Lower bounds from smaller clusters, for charges (+2, −1, −1, −1) of masses (1.5, 1.5, 1, 1)

Four point charges move in continuous three-dimensional space, with H = Σ pᵢ²/2mᵢ + Σᵢ<ⱼ qᵢqⱼ/rᵢⱼ and ħ = 1. Particles 1 to 4 have charges +2, −1, −1, −1 and masses 1.5, 1.5, 1, 1. E is the bottom of the spectrum, at zero total momentum, with identical particles symmetric in space. Labels such as 12 name groups of particles. Bound E by splitting H.

Bounds are rounded outwards (lower ones down, upper ones up), with each ν in the sums over pairs rounded down. Gaps, and percentages of them, come from the printed numbers.

If H is split into pieces, E is at least the sum of their ground energies. An attraction −g/r with kinetic energy νk²/2, where the momentum k is conjugate to the separation, has the ground energy −g²/(2ν). An isolated pair has ν = 1/mᵢ + 1/mⱼ:
attracting pairs | g | ν | energy alone
12 | 2 | 4/3 | −1.5
13, 14 | 2 | 5/3 | −1.2

Drop the repulsions (23, 24, 34) and divide each particle's kinetic energy equally among its attractions. Rounded down, the pairs get ν₁₂ = 8/9; ν₁₃ = ν₁₄ = 11/9, so E ≥ −½[4/(8/9) + 2 × 4/(11/9)] ≥ −5.5228. Better, particle 1 gives 0.66 to 12, 0.17 to 13 and 0.17 to 14. Then ν₁₂ = 1.106; ν₁₃ = ν₁₄ = 1.113, and E ≥ −½[4/1.106 + 2 × 4/1.113] ≥ −5.4023.

At zero total momentum p₁ can be eliminated, and any combination Σcₙpₙ with cⱼ − cᵢ = 1 (and c₁ = 0) is conjugate to the separation of i and j. A semidefinite program picks
k₁₂ = p₂ + 0.28p₃ + 0.28p₄, ν₁₂ = 1.227
k₁₃ = 0.18p₂ + p₃ + 0.19p₄, ν₁₃ = 1.511
k₁₄ = 0.18p₂ + 0.19p₃ + p₄, ν₁₄ = 1.511
To three decimals, Σνk² is 1.325p₂² + 1.662p₃² + 1.662p₄² + 1.334p₂·p₃ + 1.334p₂·p₄ + 1.341p₃·p₄, and twice the kinetic energy is 1.333p₂² + 1.667p₃² + 1.667p₄² + 1.333p₂·p₃ + 1.333p₂·p₄ + 1.333p₃·p₄. Unrounded, the latter minus the former is positive semidefinite. So E ≥ −½[4/1.227 + 2 × 4/1.511] ≥ −4.2773.

A triple can also keep part of a repulsion. Each takes a positive part of the kinetic form, which fixes its three ν (rounded here, with their shares of the isolated values; the rest of each is spent in triples that lack that pair). Its energy is at least inf (hφ)/φ for its Hamiltonian h and any φ > 0 (Barta). Here log φ is a polynomial of 255 terms in compactified distances, and Bernstein expansions verify the infimum. With optimized shares:
123 (and likewise 124): potential −1/r₁₂ − 1.06/r₁₃ + 1/r₂₃, with ν₁₂ = 0.6629 (50%), ν₁₃ = 0.8050 (48%), ν₂₃ = 0.4986 (30%). Its pair 12 alone would have −0.7543, and the triple is above −0.79499.
134: potential −0.94/r₁₃ − 0.94/r₁₄ + 1/r₃₄, with ν₁₃ = 0.8423 (51%), ν₁₄ = 0.8423 (51%), ν₃₄ = 0.7392 (37%). Its pair 13 alone would have −0.5245, and the triple is above −0.53637.
So E ≥ −2 × 0.79499 − 0.53637 ≥ −2.1264.

From above, 200 correlated Gaussians give E ≤ −2.0299, in ball arithmetic. Relative to that energy:
pieces | E ≥ | gap | seconds
pairs, equal shares | −5.5228 | 172% | –
pairs, tuned shares | −5.4023 | 166% | –
pairs, mixed momenta | −4.2773 | 111% | 0.04
triples | −2.1264 | 4.8% | 67
Thus −2.1264 ≤ E ≤ −2.0299, from the row for triples. Triples close 96% of the gap that pairs leave.

The rest is uncertified. The triples' own trial energies add up to −2.1091, so up to about 18% of their gap comes from bounding them, and the rest from the splitting. With the repulsions dropped, the best triples would give about −4.22. In the Gaussian state the repulsion is 1.02 (23, 24) and 0.341 (34), or 61% of the pairs' gap of 2.2474. Each triple's mean in that state exceeds its bound. The last column is the loss, relative to |E|, of the best splitting without that triple and its copies.
triple | mean | excess, over all copies | loss without it
123 (×2) | −0.76115 | 0.06768 | 67%
134 | −0.50769 | 0.02868 | 24%

The relaxations' optimal ⟨1/r⟩, beside the Gaussian state's:
pairs | coupling | pairs' optimum | triples' optimum | Gaussians
12 | −2 | 1.63 | 1.3 | 1.31
13, 14 | −2 | 1.32 | 0.73 | 0.698
23, 24 | +1 | dropped | 0.46 | 0.509
34 | +1 | dropped | 0.31 | 0.341